Slowest relaxation of exchange of quanta between equally spaced levels

N particles react by
A + C ⇌ 2B, k = 1 forward, 3 back
at rates k·nn′/N, or k·n(n − 1)/N for like reactants. Bound the master equation's least nonzero decay rate Δ, over all compositions, as N → ∞.

Write dp/dt = −Hp/N. Detailed balance holds at A:B:C = 1:1:3, so H is similar to a sum of positive terms hᵢⱼ, one for each pair of particles. It conserves n(B) + 2n(C). Two particles: H = [[1,−6], [−1,6]] on AC,BB; and H = 0 on any other pair. So a pair term has norm 7.

Upper bounds. The fractions obey a′ = −ac + 3b², b′ = 2ac − 6b², c′ = −ac + 3b². Near an equilibrium, linear observables are eigenfunctions up to an error of order 1/√N, so each nonzero eigenvalue x of the linearized dynamics is at least Δ. Among the species present, its matrix is minus the Jacobian. For absent species it is instead minus the rate matrix of one such particle in that background, which counts as lost when a reaction leaves two of them. A search for equilibria with low x gave these examples. By composition A:B:C,
1:0:0 has [[0,0,0], [0,0,0], [0,0,1]], x²(x − 1) = 0, so Δ ≤ 1.
0:0:1 has [[1,0,0], [0,0,0], [0,0,0]], x²(x − 1) = 0, so Δ ≤ 1.
1:6:108 has [[108,−36,1], [−216,72,−2], [108,−36,1]]/115, x²(115x − 181) = 0, so Δ ≤ 181/115.
1:1:3 has [[3,−6,1], [−6,12,−2], [3,−6,1]]/5, x²(5x − 16) = 0, so Δ ≤ 16/5.
1:2:12 has [[12,−12,1], [−24,24,−2], [12,−12,1]]/15, x²(15x − 37) = 0, so Δ ≤ 37/15.

Lower bounds. H² sums products of pair terms that coincide (≥ 0), share one particle (T) or are disjoint (R ≥ 0). If T + tR ≥ κH for n particles and some fixed t, averaging over the n-subsets of N particles gives T + tR(n − 3)/(N − 3) ≥ κH(N − 2)/(n − 2). For large N the left side is at most H², so Δ ≥ κ/(n − 2). For n = 3, κ is the least generalized eigenvalue away from the zero mode. On the classes of connected states on which H acts, leaving out repeated spectra:
AAC,ABB: H = [[2,−6], [−2,6]], T = [[2,−6], [−2,6]], κ = 1
ABC,BBB: H = [[1,−18], [−1,18]], T = [[12,−216], [−12,216]], κ = 12
So Δ ≥ 1.

Lower bounds on Δ as n grows. Knabe's version uses only the n-particle gap ε and the pair term's norm, and the other columns are κ/(n − 2):
n | largest matrix | gap ε of H ≥ | Knabe (ε − 7)/(n − 2) | t = 0 | t = 1 | t = 100 | seconds
3 | 2 | 8 | 1 | 1 | 1 | 1 | 0.02
4 | 3 | 9 | 1 | 1 | 1 | 1 | 0.05
5 | 3 | 10 | 1 | 1 | 1 | 1 | 0.06
7 | 4 | 12 | 1 | 1 | 1 | 1 | 0.08
10 | 6 | 15 | 1 | 1 | 1 | 1 | 0.1
15 | 8 | 20 | 1 | 1 | 1 | 1 | 0.2
25 | 13 | 30 | 1 | 1 | 1 | 1 | 0.4

So Δ = 1 exactly. A worst state (uncertified) at n = 25, t = 100 has mean composition 95:2:3%, against 100:0:0% for the nearest tied best equilibrium above.